Rotating before bounding: a cluster–Ising model on a triangle with a tail

Each site has a spin ½ with Pauli matrices X, Y, Z, and a string is a product of these. Enclose the lowest eigenvalue E₀ of
  H = −2X₁Z₂Z₃ − 2Z₁X₂Z₃ − 2Z₁Z₂X₃Z₄ − 2Z₃X₄ − 3Z₁Z₂ + Z₁Z₃ + Z₂Z₃ − 3Z₃Z₄

Bounds, including intermediate ones, are rounded outwards (lower ones down, upper ones up). Percentages come from the rounded numbers as printed.

A sum Σ aP of mutually anticommuting strings squares to Σ a², so it is at least −√(Σ a²). Splitting the terms into such groups,
  −3Z₁Z₂ − 2Z₁X₂Z₃ ≥ −√(9 + 4) = −√13
  Z₁Z₃ − 2X₁Z₂Z₃ ≥ −√(1 + 4) = −√5
  Z₂Z₃ − 2Z₁Z₂X₃Z₄ ≥ −√(1 + 4) = −√5
  −2Z₃X₄ − 3Z₃Z₄ ≥ −√(4 + 9) = −√13
and E₀ ≥ −2√5 − 2√13 ≥ −11.6833.

A unitary U = exp(iθG/2) keeps the spectrum but changes this bound, so G and θ can be chosen to improve it. A string P that anticommutes with G becomes U†PU = cP + i·sPG, where c = cos θ and s = sin θ. G = Z₁Z₂Y₃ with c = 0.6, s = 0.8 sends
  −2Z₁Z₂X₃Z₄ → −1.2Z₁Z₂X₃Z₄ + 1.6Z₃Z₄, −2Z₃X₄ → −1.2Z₃X₄ − 1.6Z₁Z₂X₃X₄, Z₁Z₃ → 0.6Z₁Z₃ + 0.8Z₂X₃, Z₂Z₃ → 0.6Z₂Z₃ + 0.8Z₁X₃, −3Z₃Z₄ → −1.8Z₃Z₄ − 2.4Z₁Z₂X₃Z₄
and gives H′ = −2X₁Z₂Z₃ − 2Z₁X₂Z₃ − 3.6Z₁Z₂X₃Z₄ − 0.2Z₃Z₄ − 1.2Z₃X₄ − 1.6Z₁Z₂X₃X₄ − 3Z₁Z₂ + 0.6Z₁Z₃ + 0.8Z₂X₃ + 0.6Z₂Z₃ + 0.8Z₁X₃.
G = Y₁Z₃ with c = 0.96, s = −0.28 sends
  −2X₁Z₂Z₃ → −1.92X₁Z₂Z₃ − 0.56Z₁Z₂, −2Z₁X₂Z₃ → −1.92Z₁X₂Z₃ + 0.56X₁X₂, −3Z₁Z₂ → −2.88Z₁Z₂ + 0.84X₁Z₂Z₃, 0.6Z₁Z₃ → 0.576Z₁Z₃ − 0.168X₁, 0.8Z₂X₃ → 0.768Z₂X₃ − 0.224Y₁Z₂Y₃
and gives H″ = −1.08X₁Z₂Z₃ − 3.44Z₁Z₂ − 1.92Z₁X₂Z₃ + 0.56X₁X₂ − 3.6Z₁Z₂X₃Z₄ − 0.2Z₃Z₄ − 1.2Z₃X₄ − 1.6Z₁Z₂X₃X₄ + 0.576Z₁Z₃ − 0.168X₁ + 0.768Z₂X₃ − 0.224Y₁Z₂Y₃ + 0.6Z₂Z₃ + 0.8Z₁X₃.

Grouping again,
  −0.168X₁ − 3.44Z₁Z₂ − 1.92Z₁X₂Z₃ − 0.224Y₁Z₂Y₃ ≥ −3.95
  0.56X₁X₂ + 0.768Z₂X₃ + 0.576Z₁Z₃ − 1.08X₁Z₂Z₃ ≥ −1.55
  0.8Z₁X₃ − 1.2Z₃X₄ − 0.2Z₃Z₄ ≥ −1.457
  0.6Z₂Z₃ − 1.6Z₁Z₂X₃X₄ − 3.6Z₁Z₂X₃Z₄ ≥ −3.985
so E₀ ≥ −10.942.

For an upper bound, use the original H and start from the state with Z₁X₂Z₃ = X₁Z₂Z₃ = Z₃X₄ = Z₁Z₂X₃Z₄ = 1. Apply U in turn for
  G = Y₄, c₁ = 4/5, s₁ = 3/5
  G = Y₂Z₃, c₂ = 4/5, s₂ = 3/5
  G = Z₁Y₃Z₄, c₃ = 24/25, s₃ = −7/25
  G = Y₁Z₂, c₄ = 40/41, s₄ = −9/41
Only products of the fixed strings have nonzero means in the starting state, so ⟨X₁Z₂Z₃⟩ = c₂c₄ − c₁s₂s₃s₄ = 19244/25625, ⟨Z₁X₂Z₃⟩ = c₂c₃ = 96/125, ⟨Z₁Z₂X₃Z₄⟩ = c₁c₃c₄ = 768/1025, ⟨Z₃X₄⟩ = c₁ = 4/5, ⟨Z₁Z₂⟩ = s₂c₄ + c₁c₂s₃s₄ = 16008/25625, ⟨Z₁Z₃⟩ = c₁s₂s₃c₄ + c₂s₄ = −1572/5125, ⟨Z₂Z₃⟩ = c₁s₃ = −28/125, ⟨Z₃Z₄⟩ = s₁c₃ = 72/125. This gives ⟨H⟩ = −2·(19244/25625) − 2·(96/125) − 2·(768/1025) − 2·(4/5) − 3·(16008/25625) − 1572/5125 − 28/125 − 3·(72/125) ≤ −10.2693.

Hence −10.942 ≤ E₀ ≤ −10.2693, a gap of 6.6% of the trial energy's depth below the spectrum's mean (at 0). Numerically (uncertified) E₀ ≈ −10.6255, so the upper bound has 53% of the slack.